First hole band in a continuum model of twisted bilayer MoSe₂ at 4.5°

Take a moiré period of 4.2 nm and a mass of 0.6 mₑ, rounded so that a wave p = (h, j), in reciprocal vectors 60° apart, costs 189|p|² = 189(h² + hj + j²) meV. Summing over g = (1, 0), (−1, 1), (0, −1), and with illustrative couplings, one valley's holes see −30 Σ cos(g·r + 90°) in layer 1 and −30 Σ cos(g·r − 90°) in layer 2. Tunnelling out of layer 2 multiplies by −6 Σ exp(iq·r), over q = (−1/3, −1/3), (2/3, −1/3), (−1/3, 2/3). Bloch vector k has p = k + G + K in layer 1 and k + G − K in layer 2, with K = (1/3, 1/3). G is any reciprocal vector. With bands E₁(k) ≤ E₂(k) ≤ …, bound the first one's width W and the gap Δ = min E₂ − max E₁, and test whether the band is topological.

Bounds not marked as approximate are rounded outwards (lower ones down, upper ones up), scaled squared distances up and margins down. Percentages and bounds on W and Δ come from the printed numbers.

The potential is at least −78 and the tunnelling at most 18 in norm, so H ≥ 189|p|² − 96. Using that on the waves beyond a cutoff, in the Schur complement, gives a lower matrix to set against Ritz's. At Γ and ±K, combine each wave with its turns by 120°, which takes (1, 0) to (−1, 1), and by 240°, weighted by 1, ωᵐ and ω²ᵐ, with ω = exp(2πi/3). H conserves this rotation index m, and the waves with |p|² ≤ 1/3 give these small matrices:

k | m | layer: diagonal entry | size of coupling | lowest level ≤ | with more waves
Γ | 0 | 1: 63 − 30 cos 90° = 63; 2: 63 − 30 cos 90° = 63 | 12 | 51.0 | [49.7, 49.8]
Γ | 1 | 1: 63 − 30 cos 210° ≈ 88.98; 2: 63 − 30 cos 210° ≈ 88.98 | 6 | 83.0 | [76.1, 76.2]
Γ | 2 | 1: 63 − 30 cos 330° ≈ 37.02; 2: 63 − 30 cos 330° ≈ 37.02 | 6 | 31.1 | [28.0, 28.1]
K | 0 | 1: 63 − 30 cos 90° = 63; 2: 0 | 6√3 | −1.6 | [−8.6, −8.5]
K | 1 | 1: 63 − 30 cos 330° ≈ 37.02 | – | 37.1 | [32.3, 32.4]
K | 2 | 1: 63 − 30 cos 210° ≈ 88.98 | – | 89.0 | [82.9, 83.0]

Inversion with the layers swapped gives −K the levels of K, with the same m. In the whole zone |k| ≤ 1/√3, and one lower matrix serves for all levels below 38 if the omitted waves lie higher:

waves | omitted waves at least | upper − lower for E₁ and E₂ at the corners
24 | 189(√(13/3) − 1/√3)² − 96 ≈ 332 | up to about 0.58
42 | 189(√(19/3) − 1/√3)² − 96 ≈ 615 | up to about 0.0074

The symmetry k → −k, the rotations and a mirror with complex conjugation leave 1/12 of the zone, a triangle with corners Γ = (0, 0), M = (1/2, 0) and K = (1/3, 1/3). Cut it into cells, and let μ ≤ E₁ be the lower matrix's least eigenvalue. For any point c, μ − 189|k − c|² is concave in k, so its least value at the corners bounds the whole cell. With rounded entries, four triangles give E₁ ≥ −8.8:

corners | μ there | c | 189 × squared distance to c | least difference
Γ, M, (1/6, 1/6) | 28.0, 1.5, 5.0 | (0.37, 0.04) | 29.0, 2.6, 6.0 | −1.1
(1/6, 1/6), (1/3, 1/12), K | 5.0, 1.2, −8.6 | (0.33, 0.31) | 13.4, 9.6, 0.2 | −8.8
(1/3, 1/12), (5/12, 1/6), K | 1.2, −5.2, −8.6 | (0.33, 0.31) | 9.6, 3.0, 0.2 | −8.8
(1/3, 1/12), M, (5/12, 1/6) | 1.2, 1.5, −5.2 | (5/12, 1/6) | 4.0, 4.0, 0 | −5.2

From above, freeze each cell's lowest state at its centre. Its energy is convex in k, so the corners prove E₁ ≤ 35.2:

corners | frozen state's energy there
Γ, (1/4, 0), (1/12, 1/12) | 35.2, 14.5, 20.6
(1/12, 1/12), (1/4, 0), (1/6, 1/6) | 20.6, 13.6, 6.3
(1/6, 1/6), M, K | 6.0, 5.5, −7.5
(1/4, 0), M, (1/6, 1/6) | 13.2, 3.8, 7.3

E₂ is bounded from below like E₁, after adding to the lower matrix a large multiple of the projector on the centre's lowest state, which has rank one. Conversely, E₁ ≤ −8.5195 at K, E₁ ≥ 28.0198 at Γ and E₂ ≤ 11.2181 at M, so Δ ≤ −16.8017 and W ≥ 36.5393. The slack is the distance to that, as a share of it. Now bisect the worst cell repeatedly, each half keeping its parent's bound if that is better. Here the corner values and distances aren't rounded.

triangles, at most | min E₁ ≥ | max E₁ ≤ | min E₂ ≥ | W ≤ | slack | time
4 | −8.7 | 35.2 | 8.2 | 43.9 | 20% | 0.1 s
16 | −8.5216 | 28.0234 | 11.1380 | 36.5450 | 0.016% | 0.4 s
64 | −8.5216 | 28.0234 | 11.2136 | 36.5450 | 0.016% | 1.0 s

So 36.5393 ≤ W ≤ 36.5450 and −16.8098 ≤ Δ ≤ −16.8017 meV. The bands overlap in energy, so these bounds don't show that band 1 is separate, or decide its Chern number.

As the bias (half of which is added to layer 1, and half taken from the last layer) varies from its 0 meV, these are the lowest state's m and the least margin by which it lies below the next:

bias | Γ | K | −K
0 | 2, by 8.9 | 0, by 40 | 0, by 40
5 | 2, by 10 | 0, by 45 | 0, by 35
15 | 2, by 17 | 0, by 55 | 0, by 26
40 | 2, by 26 | 0, by 80 | 0, by 2.5
80 | 2, by 27 | 0, by 119 | 1, by 23

So bands 1 and 2 touch at −K between 40 and 80.